Choosing moments to bound the energy of the indenyl radical in the Hubbard model

The molecule is C₉H₇, with the SMILES [CH]1C=Cc2ccccc21. Its nine carbons, numbered in that order, have one π orbital each, and the 10 bonds are 1–2–…–9, 1–9 and 4–9. The Hamiltonian is H = −t Σ hᵢⱼ + U Σ nᵢ↑nᵢ↓, where hᵢⱼ = Σσ (c†ᵢσ cⱼσ + h.c.) hops along a bond. Here t = 1 and U = 8, so energies are in units of t.

E₀ is the lowest energy of this finite lattice model with nine π electrons. Which of 10 families of constraints raise a lower bound on it most?

Bounds are rounded outwards (lower ones down, upper ones up), and in the table of candidates, shares between 1.5% and 2% are rounded down. Unless stated otherwise, gaps and percentages come from the printed numbers.

The Hückel levels are −2.323, −1.545, −1.194, −0.729, −0.295, 0.902, 1.295, 1.695 and 2.194, so nine free electrons leave an open shell, with one in the orbital at −0.295, at a total of −11.88. With the interaction, the best determinant found gives E₀ ≤ −2.223, and a Lanczos vector of spin 1/2 over 15,876 determinants gives E₀ ≤ −3.083. Their difference, 0.860, serves as the correlation energy.

A ground state chosen with total Sᶻ = ½ makes the matrix ⟨A†B⟩ positive semidefinite for A, B in any list of operators, and has ⟨A†(Σnᵢ − 9)⟩ = ⟨A†(Sᶻ − ½)⟩ = 0, so the least ⟨H⟩ under these conditions is a lower bound. The first list has 1, cᵢσ, nᵢ, nᵢ↑nᵢ↓, cᵢ↑cᵢ↓, the spins Sᵢ and their adjoints. Averaging over the symmetry (1↔3, 4↔9, 5↔8, 6↔7) leaves 263 unknown moments, and the bound is −11.838. No state has the optimal moments found. They make atom 2 empty, single and double with probabilities p₀ = 0.000, p₁ = 1.000 and p₂ = 0.000, for which Cauchy–Schwarz limits √(⟨h₁₂⟩² + ⟨h₂₃⟩²) to √(8p₁)(√p₀ + √p₂) = 0.00, yet they have √(1.320² + 1.320²) = 1.87.

At atom 4 the equations of motion are
  [c₄↑, H] = −c₃↑ − c₅↑ − c₉↑ + 8n₄↓c₄↑,
  [n₄↓c₄↑, H] = 8n₄↓c₄↑ − (n₄↓c₃↑ − S⁻₄c₃↓ + c†₃↓c₄↑c₄↓) − (n₄↓c₅↑ − S⁻₄c₅↓ + c†₅↓c₄↑c₄↓) − (n₄↓c₉↑ − S⁻₄c₉↓ + c†₉↓c₄↑c₄↓).
They suggest some of these 10 candidates, each taken together with adjoints, spin-rotated images and i ↔ j:
- Hubbard operators: nᵢ↓cᵢ↑ on the 9 atoms
- spin-flip hops: c†ᵢ↑cⱼ↓ on the 10 bonds
- triplet pairs: cᵢ↑cⱼ↑ on the 10 bonds
- spin-dressed electrons: Sᶻᵢcⱼ↑ + S⁻ᵢcⱼ↓ on the 10 bonds
- pair-dressed holes: c†ⱼ↓cᵢ↑cᵢ↓ on the 10 bonds
- electron triples: cᵢ↑cᵢ↓cⱼ↑ on the 10 bonds
- exchange operators: Sᵢ·Sⱼ on the 10 bonds
- distant charge dressings: nᵢcₖ↑ on the 13 pairs i, k two bonds apart
- distant pair dressings: c†ₖ↓cᵢ↑cᵢ↓ on the 13 pairs i, k two bonds apart
- two-site density matrices: ρ ⪰ 0 on the 10 bonds

Each round tries every candidate left. The table gives the share of the remaining gap that it closes, and the best is kept. A row ends when its family is kept, and too large means over 3500 moments. Nothing tried in round 6 reaches 2%, so we stop there. Figures for sets whose bounds aren't printed use unrounded values.

candidate | round 1 | round 2 | round 3 | round 4 | round 5 | round 6
Hubbard operators | 89%
spin-flip hops | 1.7% | 0% | 8%
triplet pairs | 1% | 0% | <0.1% | 0.3% | 0.1% | 0%
spin-dressed electrons | <0.1% | 51%
pair-dressed holes | 59% | 4% | 1.8% | 4%
electron triples | 0% | 0% | <0.1% | 2% | 4% | 1%
exchange operators | 0% | 0% | 0.4% | 0% | 0% | 0%
distant charge dressings | 8% | 1% | 1% | 2% | 4% | too large
distant pair dressings | 3% | 1% | 1% | 4% | 8%
two-site density matrices | 53% | 0% | 1.7% | 1.6% | 1% | <0.1%

round | added | moments | largest block | seconds for the kept set | E₀ ≥ | gap/correlation energy
1 | Hubbard operators | 375 | 14 | 0.3 | −4.060 | 114%
2 | spin-dressed electrons | 850 | 20 | 1.4 | −3.558 | 55%
3 | spin-flip hops | 1139 | 24 | 2.8 | −3.520 | 51%
4 | pair-dressed holes | 1849 | 30 | 7.9 | −3.501 | 49%
5 | distant pair dressings | 3165 | 43 | 23 | −3.469 | 45%

The spin-dressed electrons work together with the Hubbard operators: they raise the bound by 0.002 in round 1, but by 0.502 in round 2. Once the Hubbard operators are in, the gain from pair-dressed holes falls from 5.142 to 0.042. Leaving one family out of the final set multiplies its gap by 6.5 (Hubbard operators), 2.4 (spin-dressed electrons), 1.14 (spin-flip hops), 1.09 (pair-dressed holes) and 1.08 (distant pair dressings).

Here are some uncertified moments of the optima found, beside the symmetry-averaged trial state's. Spin correlations are left out where the energy needn't fix them yet.

moment | round 1 | round 2 | round 5 | trial state
⟨n₁⟩ | 1.001 | 0.999 | 1.000 | 0.999
⟨n₂⟩ | 1.002 | 1.000 | 1.000 | 1.001
⟨n₅⟩ | 0.999 | 1.000 | 1.000 | 1.000
⟨n₆⟩ | 0.998 | 1.000 | 1.000 | 1.000
⟨n₁↑n₁↓⟩ | 0.040 | 0.037 | 0.036 | 0.031
⟨n₂↑n₂↓⟩ | 0.042 | 0.039 | 0.038 | 0.039
⟨n₄↑n₄↓⟩ | 0.057 | 0.052 | 0.051 | 0.048
⟨n₅↑n₅↓⟩ | 0.039 | 0.040 | 0.039 | 0.039
⟨n₆↑n₆↓⟩ | 0.041 | 0.040 | 0.039 | 0.039
⟨h₁₂⟩ | 0.741 | 0.671 | 0.655 | 0.643
⟨h₁₉⟩ | 0.701 | 0.604 | 0.590 | 0.406
⟨h₄₅⟩ | 0.709 | 0.682 | 0.663 | 0.667
⟨h₄₉⟩ | 0.681 | 0.573 | 0.555 | 0.562
⟨h₅₆⟩ | 0.740 | 0.703 | 0.685 | 0.609
⟨S₁·S₂⟩ | – | −0.430 | −0.427 | −0.421
⟨S₁·S₉⟩ | – | −0.358 | −0.351 | −0.169
⟨S₄·S₅⟩ | – | −0.451 | −0.426 | −0.425
⟨S₄·S₉⟩ | – | −0.316 | −0.296 | −0.311

The mean occupations per one-electron orbital, each rounded on its own, are:

level | round 1 | round 2 | round 5 | trial state
−2.323 | 1.758 | 1.663 | 1.646 | 1.604
−1.545 | 1.583 | 1.547 | 1.537 | 1.495
−1.194 | 1.481 | 1.478 | 1.468 | 1.395
−0.729 | 1.324 | 1.317 | 1.301 | 1.330
−0.295 | 1.126 | 1.099 | 1.096 | 1.039
0.902 | 0.617 | 0.591 | 0.604 | 0.642
1.295 | 0.477 | 0.509 | 0.521 | 0.583
1.695 | 0.373 | 0.440 | 0.454 | 0.502
2.194 | 0.260 | 0.355 | 0.373 | 0.410

With the multipliers checked in interval arithmetic, the families kept give −3.469 ≤ E₀ ≤ −3.083. For other values of U, here is the bracket with the first list and Hubbard operators, and the share of it that one more family closes.

U | 1 | 2 | 4 | 16
E₀ ≤ | −9.813 | −8.054 | −5.486 | −1.598
E₀ ≥ | −9.952 | −8.482 | −6.388 | −2.224
spin-flip hops | 0% | 0% | 0% | 0%
triplet pairs | 0% | 0% | 0% | 0%
spin-dressed electrons | 50% | 53% | 50% | 55%
pair-dressed holes | 12% | 9% | 6% | 2%
electron triples | 0% | 0% | 0% | 0%
exchange operators | 0% | 0% | 0% | 0%
distant charge dressings | 17% | 10% | 4% | 0.1%
distant pair dressings | 14% | 7% | 2% | 0.1%
two-site density matrices | 0% | 0% | 0% | 0%